Certified bond orders and spin correlations of an acyclic C₁₀H₁₂ non-Kekulé diradical in the Hubbard model

The molecule is C₁₀H₁₂, with the SMILES [CH2]C(=C)C=CC([CH2])=CC=C. Its 10 carbons, numbered in that order, have one π orbital each, and the nine bonds are 1–2–3, 4–5–6–7, 8–9–10, 2–4 and 6–8. The Hamiltonian is H = −t Σ hᵢⱼ + U Σ nᵢ↑nᵢ↓, where hᵢⱼ = Σσ (c†ᵢσ cⱼσ + h.c.) hops along a bond. Here t = 1 and U = 4, so energies are in units of t.

Consider the lowest state of this finite lattice model with 10 π electrons and total spin S = Sᶻ = 0, or the equal mixture if there are several. We bound its expectation values of 11 local operators X, such as h₄₅, n₁↑n₁↓ and S₄·S₅. A bond's order is ⟨hᵢⱼ⟩/2.

Bounds are rounded outwards (lower ones down, upper ones up). Ratios and percentages come from the printed numbers.

The Hückel levels are ±2.053, ±1.732, ±1.209, ±0.570 and 0 (twice), so 10 free electrons leave an open shell, with two in the two orbitals at 0. A Lanczos vector of spin 0 over 63,504 determinants shows that the lowest singlet has ⟨H⟩ ≤ −5.0783, against −4.1855 for the best determinant found, a correlation energy of 0.8928. So that singlet's ⟨X⟩ lies between the least and greatest values over all moments that obey its ceiling on ⟨H⟩, make ⟨A†B⟩ a positive semidefinite matrix, and have ⟨A†Z⟩ = 0 for Z = Σnᵢ − 10 and the total Sᶻ and S⁺. They are also invariant under spin rotations, particle–hole conjugation and the symmetry (1↔3). A and B run over 1, cᵢσ, nᵢ, nᵢ↑nᵢ↓, cᵢ↑cᵢ↓ and the spins Sᵢ and the families below, together with adjoints, spin-rotated images and i ↔ j.

level | added | moments | ⟨H⟩ ≥ | room under the ceiling | room/correlation energy | seconds for all X
1 | nᵢ↓cᵢ↑ on the 10 atoms | 230 | −6.0065 | 0.9282 | 104% | 1.6
2 | Sᶻᵢcⱼ↑ + S⁻ᵢcⱼ↓ on the 9 bonds; Sᶻᵢcₖ↑ + S⁻ᵢcₖ↓ on the 10 pairs i, k two bonds apart | 680 | −5.2256 | 0.1473 | 16% | 6.8
3 | nᵢcⱼ↑ on the 9 bonds; c†ᵢσ cⱼσ′ and cᵢσ cⱼσ′ on the 9 bonds; c†ⱼ↓cᵢ↑cᵢ↓ on the 9 bonds | 1560 | −5.1787 | 0.1004 | 11% | 48
4 | stationarity conditions, ⟨[H, A†B]⟩ = 0, true of any eigenstate, for A and B of the form cᵢ↑ or nᵢ↓cᵢ↑ | 1560 | −5.1673 | 0.0890 | 10% | 48

Each end of each interval on ⟨X⟩ has its own verified certificate.

X | level 1 | level 2 | level 3 | level 4 | symmetry-averaged trial state
h₁₂ | [0.16, 1.42] | [0.64, 1.21] | [0.706, 1.176] | [0.833, 1.039] | 0.981
h₂₄ | [−0.40, 1.77] | [0.26, 1.24] | [0.331, 1.138] | [0.444, 0.958] | 0.688
h₄₅ | [−0.28, 1.94] | [0.70, 1.63] | [0.788, 1.563] | [0.953, 1.390] | 1.222
h₅₆ | [−0.40, 1.79] | [0.27, 1.24] | [0.348, 1.151] | [0.447, 0.987] | 0.703
h₆₇ | [−0.31, 1.92] | [0.42, 1.51] | [0.533, 1.448] | [0.652, 1.280] | 1.066
h₄₅ − h₂₄ | [−1.60, 1.96] | [−0.35, 1.20] | [−0.195, 1.090] | [0.074, 0.890] | 0.534
n₁↑n₁↓ | [0.000, 0.178] | [0.022, 0.101] | [0.0278, 0.0925] | [0.0462, 0.0671] | 0.0559
n₆↑n₆↓ | [0.01, 0.37] | [0.064, 0.187] | [0.072, 0.176] | [0.107, 0.143] | 0.121
S₁·S₃ | [−0.75, 0.75] | [−0.26, 0.23] | [−0.138, 0.224] | [−0.116, 0.208] | 0.197
S₂·S₄ | [−0.73, 0.73] | [−0.42, 0.07] | [−0.372, 0.016] | [−0.321, 0.004] | −0.158
S₄·S₅ | [−0.75, 0.75] | [−0.63, −0.18] | [−0.602, −0.262] | [−0.560, −0.311] | −0.470

Level 4 proves that bond 4–5 has a higher order than 2–4. No level proves that the spins on atoms 1 and 3 are ferromagnetically correlated, as in the trial state. Subtracting level 4's intervals of h₄₅ and h₂₄ would give [−0.005, 0.946], 1.17 times as wide as bounding the difference itself. Stationarity narrows the intervals by 10% for S₁·S₃ up to 68% for n₁↑n₁↓.

A worse trial state raises the ceiling. At level 3 the interval for h₂₄ then grows like this:

ceiling raised by | room | interval | width/√room
0 | 0.1004 | [0.331, 1.138] | 2.5
0.1 | 0.2004 | [0.170, 1.298] | 2.5
0.3 | 0.4004 | [−0.050, 1.508] | 2.5
2 | 2.1004 | [−1.025, 1.997] | 2.1

From the first row to the third, the width goes as the room to the power 0.48, near the ½ expected if the least energy at fixed ⟨X⟩ is quadratic in ⟨X⟩.